The zero-point energy of springs on a graph of five sites and five bonds

Each site has a position x and a momentum p = −i∂/∂x. Enclose the lowest eigenvalue E₀ of
  (a) 2H = Σ pᵢ² + x₁² + 4x₂² + x₃² + 4x₄² + 4x₅² + 3(x₁ − x₂)² + 3(x₂ − x₃)² + 4(x₂ − x₄)² + 4(x₂ − x₅)² + 4(x₄ − x₅)²
  (b) 2H = Σ pᵢ² + 4x₁² + x₂² + 4x₃² + 3x₄² + 3x₅² + 2(x₁ − x₂)² + 2(x₂ − x₃)² + (x₂ − x₄)² + (x₂ − x₅)² + (x₄ − x₅)²
  (c) 2H = Σ pᵢ² + 4x₁² + 4x₂² + 4x₃² + 4x₄² + 4x₅² + (x₁ − x₂)² + (x₂ − x₃)² + 3(x₂ − x₄)² + 3(x₂ − x₅)² + 2(x₄ − x₅)²

Bounds are rounded outwards (lower ones down, upper ones up), and the rounded matrix W has its diagonal lowered where the proof needs it. Percentages come from the rounded numbers as printed.

(a) The potential is xᵀKx/2, with K = [[4, −3, 0, 0, 0], [−3, 18, −3, −4, −4], [0, −3, 4, 0, 0], [0, −4, 0, 12, −4], [0, −4, 0, −4, 12]]. Dropping the springs gives E₀ ≥ 4, and a product of Gaussians gives E₀ ≤ ½Σ√Kᵢᵢ = 2 + 3√2/2 + 2√3 ≤ 7.5855. The exact answer is ½ tr √K, so let W be a rounded, symmetric √K. With A = ∇ + Wx and R = K − W², 2H = A†·A + ΣWᵢᵢ + xᵀRx. If R is diagonally dominant then R ⪰ 0, and ½ tr W is a lower bound. The energy of the state exp(−xᵀWx/2) exceeds that by ¼ tr(RW⁻¹), which is at most (tr R)/(4w) if W ⪰ w > 0.

Keeping only the diagonal and the bonds, take W = [[1.6, −0.5, 0, 0, 0], [−0.5, 4, −0.5, −0.6, −0.6], [0, −0.5, 1.6, 0, 0], [0, −0.6, 0, 3.2, −0.7], [0, −0.6, 0, −0.7, 3.2]].
Then R = [[1.19, −0.2, −0.25, −0.3, −0.3], [−0.2, 0.78, −0.2, −0.1, −0.1], [−0.25, −0.2, 1.19, −0.3, −0.3], [−0.3, −0.1, −0.3, 0.91, 0.12], [−0.3, −0.1, −0.3, 0.12, 0.91]], whose diagonal dominates by 0.14, 0.18, 0.14, 0.09, 0.09. So E₀ ≥ 6.8. Gershgorin's discs give w = 1.1, and E₀ ≤ 6.8 + 4.98/(4·1.1) = 349/44 ≤ 7.9319, which does not improve on the earlier upper bound.

Take W = [[1.88, −0.52, −0.08, −0.06, −0.06], [−0.52, 4.08, −0.52, −0.6, −0.6], [−0.08, −0.52, 1.88, −0.06, −0.06], [−0.06, −0.6, −0.06, 3.32, −0.66], [−0.06, −0.6, −0.06, −0.66, 3.32]].
Then R = [[0.1816, −0.0144, 0.0232, −0.0444, −0.0444], [−0.0144, 0.0928, −0.0144, −0.0184, −0.0184], [0.0232, −0.0144, 0.1816, −0.0444, −0.0444], [−0.0444, −0.0184, −0.0444, 0.1748, 0.0152], [−0.0444, −0.0184, −0.0444, 0.0152, 0.1748]], whose diagonal dominates by 0.0552, 0.0272, 0.0552, 0.0524, 0.0524. So E₀ ≥ 7.24. Gershgorin's discs give w = 1.16, and E₀ ≤ 7.24 + 0.8056/(4·1.16) ≤ 7.4137.

Hence 7.24 ≤ E₀ ≤ 7.4137, a gap of 5.1% of the upper bound on what the springs add (7.4137 − 4 = 3.4137). Numerically (uncertified) E₀ ≈ 7.3213, so the upper bound has 53% of the slack.

(b) Now K = [[6, −2, 0, 0, 0], [−2, 7, −2, −1, −1], [0, −2, 6, 0, 0], [0, −1, 0, 5, −1], [0, −1, 0, −1, 5]]. Without springs, E₀ ≥ 5/2 + √3 ≥ 4.2320, and a product of Gaussians gives E₀ ≤ ½Σ√Kᵢᵢ = √5 + √6 + √7/2 ≤ 6.0085.

Take W = [[2.3, −0.4, 0, 0, 0], [−0.4, 2.4, −0.4, −0.2, −0.2], [0, −0.4, 2.3, 0, 0], [0, −0.2, 0, 2.1, −0.2], [0, −0.2, 0, −0.2, 2.1]].
Then R = [[0.55, −0.12, −0.16, −0.08, −0.08], [−0.12, 0.84, −0.12, −0.14, −0.14], [−0.16, −0.12, 0.55, −0.08, −0.08], [−0.08, −0.14, −0.08, 0.51, −0.2], [−0.08, −0.14, −0.08, −0.2, 0.51]], whose diagonal dominates by 0.11, 0.32, 0.11, 0.01, 0.01. So E₀ ≥ 5.6. Gershgorin's discs give w = 1.2, and E₀ ≤ 5.6 + 2.96/(4·1.2) = 373/60 ≤ 6.2167, which does not improve on the earlier upper bound.

Take W = [[2.38, −0.4, −0.04, −0.02, −0.02], [−0.4, 2.52, −0.4, −0.22, −0.22], [−0.04, −0.4, 2.38, −0.02, −0.02], [−0.02, −0.22, −0.02, 2.2, −0.24], [−0.02, −0.22, −0.02, −0.24, 2.2]].
Then R = [[0.1732, −0.0648, 0.0296, −0.002, −0.002], [−0.0648, 0.2328, −0.0648, −0.0304, −0.0304], [0.0296, −0.0648, 0.1732, −0.002, −0.002], [−0.002, −0.0304, −0.002, 0.0532, 0.0068], [−0.002, −0.0304, −0.002, 0.0068, 0.0532]], whose diagonal dominates by 0.0748, 0.0424, 0.0748, 0.012, 0.012. So E₀ ≥ 5.84. Gershgorin's discs give w = 1.28, and E₀ ≤ 5.84 + 0.6856/(4·1.28) ≤ 5.9740.

Hence 5.84 ≤ E₀ ≤ 5.9740, a gap of 7.7% of the upper bound on what the springs add (5.974 − 4.232 = 1.742). Numerically E₀ ≈ 5.9085, so the lower bound has 51% of the slack.

(c) Now K = [[5, −1, 0, 0, 0], [−1, 12, −1, −3, −3], [0, −1, 5, 0, 0], [0, −3, 0, 9, −2], [0, −3, 0, −2, 9]]. Without springs, E₀ ≥ 5, and a product of Gaussians gives E₀ ≤ ½Σ√Kᵢᵢ = 3 + √3 + √5 ≤ 6.9682.

Take W = [[2.1, −0.2, 0, 0, 0], [−0.2, 3.3, −0.2, −0.5, −0.5], [0, −0.2, 2.1, 0, 0], [0, −0.5, 0, 2.8, −0.4], [0, −0.5, 0, −0.4, 2.8]].
Then R = [[0.55, 0.08, −0.04, −0.1, −0.1], [0.08, 0.53, 0.08, −0.15, −0.15], [−0.04, 0.08, 0.55, −0.1, −0.1], [−0.1, −0.15, −0.1, 0.75, −0.01], [−0.1, −0.15, −0.1, −0.01, 0.75]], whose diagonal dominates by 0.23, 0.07, 0.23, 0.39, 0.39. So E₀ ≥ 6.55. Gershgorin's discs give w = 1.9, and E₀ ≤ 6.55 + 3.13/(4·1.9) = 5291/760 ≤ 6.9619.

Take W = [[2.15, −0.2, 0, 0, 0], [−0.2, 3.3, −0.2, −0.5, −0.5], [0, −0.2, 2.15, 0, 0], [0, −0.5, 0, 2.85, −0.4], [0, −0.5, 0, −0.4, 2.85]].
Then R = [[0.3375, 0.09, −0.04, −0.1, −0.1], [0.09, 0.53, 0.09, −0.125, −0.125], [−0.04, 0.09, 0.3375, −0.1, −0.1], [−0.1, −0.125, −0.1, 0.4675, 0.03], [−0.1, −0.125, −0.1, 0.03, 0.4675]], whose diagonal dominates by 0.0075, 0.1, 0.0075, 0.1125, 0.1125. So E₀ ≥ 6.65. Gershgorin's discs give w = 1.9, and E₀ ≤ 6.65 + 2.14/(4·1.9) = 1317/190 ≤ 6.9316.

Hence 6.65 ≤ E₀ ≤ 6.9316, a gap of 15% of the upper bound on what the springs add (6.9316 − 5 = 1.9316). Numerically E₀ ≈ 6.8495, so the lower bound has 71% of the slack.